From DQ towards DQG, one inequality at a time: the aminomethyl radical (H₂CNH₂), (5e, 5o)

The model geometry is Cs, with these bond lengths in Å: C–N 1.39; C–H1, C–H2 1.09; N–H3, N–H4 1.01. Angles: H1–C–N 116°, H3–N–C 116°. Dihedrals: H1–C–N–H3 40°, H2–C–N–H3 −174°. H is the Coulomb Hamiltonian of 5 electrons in the 5 natural orbitals of a ²A′ CASSCF/cc-pVDZ solution, with 6 inner orbitals (5 a′, 1 a″) kept full. This finite model is defined by its integrals in double precision, and its lower bounds say nothing about the continuum.

Orbitals (Cs labels; main atomic weights):
1 (a′): σ(N–H); N 2p 41%, H3/H4 1s 35%
2 (a″): σ(N–H); N 2p 59%, H3/H4 1s 39%
3 (a′): π*(C–N); C 2p 80%, N 2p 13%
4 (a′): σ*(N–H); H3/H4 1s 55%, N 2s 21%
5 (a″): σ*(N–H); H3/H4 1s 58%, N 2p 36%

The determinant Φ with occupations |22100⟩ and unpaired spins up lies at −94.5945 hartree. E is H's lowest doublet eigenvalue, in millihartree (mEh) from there, and −E will be called the correlation energy. Starting from the DQ lower bound, how much does each short violated inequality of type G buy?

Energy bounds are rounded outwards (lower ones down, upper ones up). The gaps and percentages that follow come from the printed numbers.

⟨H⟩ is linear in the one- and two-electron density matrices (the moments), so its minimum under conditions that every state obeys is a lower bound, here certified in interval arithmetic. The minimizing moments are called the optimum. With annihilators a, occupations n = a†a and their total N, ⟨B†B⟩ ≥ 0 for any linear combination B of monomials aa (D), a†a† (Q) or a†a (G). With S_z = S = 1/2, the sum rules are ⟨X(N↑ − 3)⟩ = ⟨X(N↓ − 2)⟩ = ⟨XS₊⟩ = 0 for X = 1 or a†a.

Full CI (39 ²A′ functions) gives a state Ψ with the leading weights |22100⟩ 0.981, |11111⟩ 0.0078, |20102⟩ 0.0048, |02120⟩ 0.0041, |20120⟩ 0.0012, |02102⟩ 0.00043 and occupations 1.983, 1.980, 1.000, 0.019, 0.019. Ψ proves E ≤ −41.192 and is numerically exact, so a lower bound's gap to that is its own slack. DQ gives E ≥ −103.6, a gap of 152% of the correlation energy, and DQG gives E ≥ −42.217 (2.5%, in 0.2 s). Each step below finds a few monomials that expose a violation in the last optimum, imposes the condition on all their combinations (a small block of its matrix), and minimizes again. Progress is given as a share of the way from DQ to DQG. Moments are uncertified, and those of the DQ optimum include the occupations 1.953, 1.952, 0.999, 0.048, 0.048.

Step 1. The optimum violates G on orbitals 1, 2 [σ(N–H)] and 4, 5 [σ*(N–H)]. Take B₁ = a†₅↑a₂↑, B₂ = a†₅↓a₂↓ and B₃ = a†₁↓a₄↓.
rounded mean of | Ψ | DQ
B₁†B₁ = n₂↑(1−n₅↑) = n₂↑ − n₂↑n₅↑ | 0.988 | 0.976
B₂†B₂ = n₂↓(1−n₅↓) = n₂↓ − n₂↓n₅↓ | 0.988 | 0.976
B₃†B₃ = (1−n₁↓)n₄↓ = n₄↓ − n₁↓n₄↓ | 0.007 | 0.024
B₁†B₂ = a†₂↑a₅↑a†₅↓a₂↓ = −a†₂↑a†₅↓a₅↑a₂↓ | 0.002 | 0.000
B₁†B₃ = a†₂↑a₅↑a†₁↓a₄↓ = a†₁↓a†₂↑a₅↑a₄↓ | −0.051 | −0.153
B₂†B₃ = a†₂↓a₅↓a†₁↓a₄↓ = a†₁↓a†₂↓a₅↓a₄↓ | −0.019 | −0.152
For B = B₁ + B₂ + 5B₃, the last column gives ⟨B†B⟩ = 0.976 + 0.976 + 25×0.024 + 2×0.000 − 10×0.153 − 10×0.152 = −0.498, against 1.455 in Ψ. Then E ≥ −93.0, up by 10.6, and 17% of the way.

Step 2. The optimum violates G on orbitals 1, 2 [σ(N–H)] and 4, 5 [σ*(N–H)]. Take B₁ = a†₅↑a₂↑, B₂ = a†₂↓a₅↓ and B₃ = a†₁↑a₄↑.
rounded mean of | Ψ | after step 1
B₁†B₁ = n₂↑(1−n₅↑) = n₂↑ − n₂↑n₅↑ | 0.988 | 0.978
B₂†B₂ = (1−n₂↓)n₅↓ = n₅↓ − n₂↓n₅↓ | 0.008 | 0.021
B₃†B₃ = (1−n₁↑)n₄↑ = n₄↑ − n₁↑n₄↑ | 0.007 | 0.021
B₁†B₂ = a†₂↑a₅↑a†₂↓a₅↓ = a†₂↑a†₂↓a₅↓a₅↑ | −0.069 | −0.155
B₁†B₃ = a†₂↑a₅↑a†₁↑a₄↑ = a†₁↑a†₂↑a₅↑a₄↑ | −0.019 | −0.142
B₂†B₃ = a†₅↓a₂↓a†₁↑a₄↑ = −a†₁↑a†₅↓a₄↑a₂↓ | 0.003 | 0.000
For B = B₁ + 3B₂ + 3B₃, the last column gives ⟨B†B⟩ = 0.978 + 9×0.021 + 9×0.021 − 6×0.155 − 6×0.142 + 18×0.000 = −0.426, against 0.649 in Ψ. Then E ≥ −84.7, up by 8.3, and 31% of the way.

Step 3. The optimum violates G on orbitals 1, 2 [σ(N–H)] and 4, 5 [σ*(N–H)]. Take B₁ = a†₅↓a₂↓, B₂ = a†₄↓a₁↓ and B₃ = a†₁↑a₄↑.
rounded mean of | Ψ | after step 2
B₁†B₁ = n₂↓(1−n₅↓) = n₂↓ − n₂↓n₅↓ | 0.988 | 0.979
B₂†B₂ = n₁↓(1−n₄↓) = n₁↓ − n₁↓n₄↓ | 0.989 | 0.978
B₃†B₃ = (1−n₁↑)n₄↑ = n₄↑ − n₁↑n₄↑ | 0.007 | 0.020
B₁†B₂ = a†₂↓a₅↓a†₄↓a₁↓ = −a†₂↓a†₄↓a₅↓a₁↓ | 0.007 | 0.001
B₁†B₃ = a†₂↓a₅↓a†₁↑a₄↑ = a†₁↑a†₂↓a₅↓a₄↑ | −0.051 | −0.135
B₂†B₃ = a†₁↓a₄↓a†₁↑a₄↑ = a†₁↑a†₁↓a₄↓a₄↑ | −0.064 | −0.135
For B = B₁ + B₂ + 6B₃, the last column gives ⟨B†B⟩ = 0.979 + 0.978 + 36×0.020 + 2×0.001 − 12×0.135 − 12×0.135 = −0.561, against 0.863 in Ψ. Then E ≥ −80.0, up by 4.7, and 38% of the way.

Step 4. The optimum violates G on orbitals 4, 5 [σ*(N–H)]. Take B₁ = a†₅↑a₄↑ and B₂ = a†₄↓a₅↓.
rounded mean of | Ψ | after step 3
B₁†B₁ = n₄↑(1−n₅↑) = n₄↑ − n₄↑n₅↑ | 0.009 | 0.003
B₂†B₂ = (1−n₄↓)n₅↓ = n₅↓ − n₄↓n₅↓ | 0.009 | 0.000
B₁†B₂ = a†₄↑a₅↑a†₄↓a₅↓ = a†₄↑a†₄↓a₅↓a₅↑ | 0.004 | 0.010
In the last column B₂ has a mean square of about zero, which by Cauchy–Schwarz leaves no room for such a cross term. For B = B₁ − B₂, ⟨B†B⟩ = 0.003 + 0.000 − 2×0.010 = −0.017, against 0.010 in Ψ. Then E ≥ −78.9, up by 1.1, and 40% of the way.

Step 5. The optimum violates G on orbitals 1, 2 [σ(N–H)] and 4, 5 [σ*(N–H)]. Take B₁ = a†₅↓a₂↓, B₂ = a†₄↑a₁↑ and B₃ = a†₂↑a₅↑.
rounded mean of | Ψ | after step 4
B₁†B₁ = n₂↓(1−n₅↓) = n₂↓ − n₂↓n₅↓ | 0.988 | 0.982
B₂†B₂ = n₁↑(1−n₄↑) = n₁↑ − n₁↑n₄↑ | 0.989 | 0.979
B₃†B₃ = (1−n₂↑)n₅↑ = n₅↑ − n₂↑n₅↑ | 0.008 | 0.014
B₁†B₂ = a†₂↓a₅↓a†₄↑a₁↑ = −a†₂↓a†₄↑a₅↓a₁↑ | 0.003 | 0.008
B₁†B₃ = a†₂↓a₅↓a†₂↑a₅↑ = a†₂↑a†₂↓a₅↓a₅↑ | −0.069 | −0.110
B₂†B₃ = a†₁↑a₄↑a†₂↑a₅↑ = a†₁↑a†₂↑a₅↑a₄↑ | −0.019 | −0.114
For B = B₁ + B₂ + 7B₃, the last column gives ⟨B†B⟩ = 0.982 + 0.979 + 49×0.014 + 2×0.008 − 14×0.110 − 14×0.114 = −0.473, against 1.143 in Ψ. Then E ≥ −75.7, up by 3.2, and 45% of the way.

Step 6. The optimum violates G on orbitals 4, 5 [σ*(N–H)]. Take B₁ = a†₅↑a₅↓ and B₂ = a†₄↑a₄↓.
rounded mean of | Ψ | after step 5
B₁†B₁ = (1−n₅↑)n₅↓ = n₅↓ − n₅↑n₅↓ | 0.004 | 0.004
B₂†B₂ = (1−n₄↑)n₄↓ = n₄↓ − n₄↑n₄↓ | 0.004 | 0.003
B₁†B₂ = a†₅↓a₅↑a†₄↑a₄↓ = a†₄↑a†₅↓a₅↑a₄↓ | −0.003 | −0.010
In the last column the cross term's size exceeds the Cauchy–Schwarz limit √(0.004×0.003) = 0.003. For B = B₁ + B₂, ⟨B†B⟩ = 0.004 + 0.003 − 2×0.010 = −0.013, against 0.002 in Ψ. Then E ≥ −74.9, up by 0.8, and 47% of the way.

Step 7. The optimum violates G on orbitals 4, 5 [σ*(N–H)]. Take B₁ = a†₅↓a₄↑ and B₂ = a†₄↓a₅↑.
rounded mean of | Ψ | after step 6
B₁†B₁ = n₄↑(1−n₅↓) = n₄↑ − n₄↑n₅↓ | 0.0060 | 0.0049
B₂†B₂ = (1−n₄↓)n₅↑ = n₅↑ − n₄↓n₅↑ | 0.0056 | −0.0008
B₁†B₂ = a†₄↑a₅↓a†₄↓a₅↑ = −a†₄↑a†₄↓a₅↓a₅↑ | −0.0038 | −0.0052
The last column's −0.0008 for B₂ is already impossible, and the cross term makes it worse. For B = B₁ + B₂, ⟨B†B⟩ = 0.0049 − 0.0008 − 2×0.0052 = −0.0063, against 0.0040 in Ψ. Then E ≥ −74.7, up by 0.2, and 47% of the way.

Step 8. The optimum violates G on orbitals 1, 2 [σ(N–H)] and 4, 5 [σ*(N–H)]. Take B₁ = a†₄↓a₁↓, B₂ = a†₂↑a₅↑ and B₃ = a†₂↓a₅↓.
rounded mean of | Ψ | after step 7
B₁†B₁ = n₁↓(1−n₄↓) = n₁↓ − n₁↓n₄↓ | 0.989 | 0.979
B₂†B₂ = (1−n₂↑)n₅↑ = n₅↑ − n₂↑n₅↑ | 0.008 | 0.016
B₃†B₃ = (1−n₂↓)n₅↓ = n₅↓ − n₂↓n₅↓ | 0.008 | 0.014
B₁†B₂ = a†₁↓a₄↓a†₂↑a₅↑ = a†₁↓a†₂↑a₅↑a₄↓ | −0.051 | −0.100
B₁†B₃ = a†₁↓a₄↓a†₂↓a₅↓ = a†₁↓a†₂↓a₅↓a₄↓ | −0.019 | −0.097
B₂†B₃ = a†₅↑a₂↑a†₂↓a₅↓ = −a†₂↓a†₅↑a₅↓a₂↑ | 0.002 | −0.003
For B = B₁ + 4B₂ + 4B₃, the last column gives ⟨B†B⟩ = 0.979 + 16×0.016 + 16×0.014 − 8×0.100 − 8×0.097 − 32×0.003 = −0.213, against 0.749 in Ψ. Then E ≥ −73.7, up by 1.0, and 49% of the way.

Step 9. The optimum violates G on orbitals 4, 5 [σ*(N–H)]. Take B₁ = a†₅↑a₄↓ and B₂ = a†₄↑a₅↓.
rounded mean of | Ψ | after step 8
B₁†B₁ = n₄↓(1−n₅↑) = n₄↓ − n₄↓n₅↑ | 0.0058 | 0.0012
B₂†B₂ = (1−n₄↑)n₅↓ = n₅↓ − n₄↑n₅↓ | 0.0056 | −0.0002
B₁†B₂ = a†₄↓a₅↑a†₄↑a₅↓ = −a†₄↑a†₄↓a₅↓a₅↑ | −0.0038 | −0.0036
The last column's −0.0002 for B₂ is already impossible, and the cross term makes it worse. For B = B₁ + B₂, ⟨B†B⟩ = 0.0012 − 0.0002 − 2×0.0036 = −0.0062, against 0.0038 in Ψ. Then E ≥ −73.2, up by 0.5, and 50% of the way.

Step 10. The optimum violates G on orbitals 1, 2 [σ(N–H)] and 4, 5 [σ*(N–H)]. Take B₁ = a†₁↑a₂↑ and B₂ = a†₄↓a₅↓.
rounded mean of | Ψ | after step 9
B₁†B₁ = (1−n₁↑)n₂↑ = n₂↑ − n₁↑n₂↑ | 0.0081 | 0.0028
B₂†B₂ = (1−n₄↓)n₅↓ = n₅↓ − n₄↓n₅↓ | 0.0089 | 0.0021
B₁†B₂ = a†₂↑a₁↑a†₄↓a₅↓ = a†₂↑a†₄↓a₅↓a₁↑ | −0.0042 | −0.0055
In the last column the cross term's size exceeds the Cauchy–Schwarz limit √(0.0028×0.0021) = 0.0024. For B = B₁ + B₂, ⟨B†B⟩ = 0.0028 + 0.0021 − 2×0.0055 = −0.0061, against 0.0086 in Ψ. Then E ≥ −73.1, up by 0.1, and 50% of the way.

Some later steps, taken in the same way:
step | type | the block's lowest eigenvalue | E ≥ | of the way | gap over −E
15 | G | −0.0025 | −72.4 | 51% | 76%
20 | G | −0.0030 | −71.9 | 52% | 75%
30 | G | −0.0013 | −71.2 | 53% | 73%
40 | G | −0.00070 | −70.9 | 53% | 72%

At step 10, withdrawing the block of step 1, 2, 3, 4, 5, 6, 7, 8, 9 or 10 would cost 1.5, 0.5, 7.2, 0.1, 3.8, 0.8, under 0.1, 1.2, 0.6 or 0.1 mEh. After step 40, the whole matrix still has an eigenvalue of −0.066 in G.